Particular solutions in a notched pentagon

The vertices are A(0, 0), B(4, 0), C(2, 1), D(1, 2) and E(0, 1), anticlockwise. Enclose the lowest eigenvalues of the continuum −∇² with hard walls.

Bounds are rounded outwards (lower ones down, upper ones up), and the relative error ε is rounded up.

In polar coordinates about a corner, with θ = 0 on the next side and continuous across the polygon, write [ν] = J_ν(2.51r) sin νθ. If ν is a multiple of 180°/angle, this vanishes on both adjacent sides. The sum u of the terms below solves −∇²u = 2.51²u exactly, and is fitted to be small on the walls. Every fit starts from an accurate finite-element estimate of the level.

corner | angle | terms | r, θ at (1, 0.8) | value there
A | 90° | −2.94[2] − 0.67[4] | 1.281, 38.7° | −1.4316
B | 26.57° | 2.65[6.776] | 3.105, 11.6° | 0.8461
C | 198.43° | 1.21[0.907] + 0.95[1.814] + 0.37[2.721] − 0.32[3.628] | 1.020, 56.3° | 0.9475
D | 90° | −1.77[2] + 0.66[4] | 1.200, 45.0° | −0.8607
E | 135° | 2.27[4/3] − 1.47[8/3] − 2.13[4] | 1.020, 78.7° | 1.4934

side | u at its midpoint, corner by corner | proved bound on its size along the side
AB | 0.050 − 0.089 + 0.029 = −0.010 | 0.026
BC | 0.1979 − 0.0297 − 0.1768 = −0.0086 | 0.018
CD | 0.1843 − 0.3825 + 0.2111 = 0.0129 | 0.019
DE | −0.478 + 0.256 + 0.224 = 0.002 | 0.031
EA | 0.29814 − 0.31998 + 0.02190 = 0.00006 | 0.018

On the disc of radius 0.8 about (1, 0.8), the angular mean of u is 0.995 J₀(2.51r), whose square integrates to 0.995²π×0.8²(J₀² + J₁²), with J₀ = 0.219 and J₁ = 0.576 at the rim. So ‖u‖ ≥ 0.869. Then ε = (wall maximum)√area/‖u‖ ≤ 0.031√4/0.869 ≤ 0.072, and Moler–Payne puts a level between 2.51²/(1 ± ε), in [5.87, 6.79]. It is λ₁, since finite elements prove λ₂ ≥ 12.5. Longer sums, with the wavenumber refitted, give:

terms | relative error ε | lower | upper | time
16 | 0.0092 | 6.26 | 6.39 | 0.1 s
24 | 0.0017 | 6.315 | 6.337 | 0.2 s
32 | 0.00028 | 6.3243 | 6.3279 | 0.3 s
40 | 3.3×10⁻⁵ | 6.32591 | 6.32633 | 0.3 s
48 | 8.5×10⁻⁶ | 6.32606 | 6.32618 | 0.4 s

With one corner left out and all 32 terms placed at the others, ε is 0.056 without C (ν = 0.907), 0.022 without E (ν = 4/3), 0.00028 without B (ν = 6.776), 0.00013 without D (ν = 2) and 9.9×10⁻⁵ without A (ν = 2).

Higher levels are enclosed in the same way, and numbered by finite-element bounds on their neighbours.

level | the one before ≤ | the next ≥ | ε, 48 terms | enclosure
2 | 6.33 | 16.7 | 2.6×10⁻⁵ | 12.73483 to 12.73550
3 | 12.8 | 19.7 | 1.9×10⁻⁵ | 16.96877 to 16.96943
4 | 17.0 | 26.9 | 2.9×10⁻⁵ | 20.0973 to 20.0986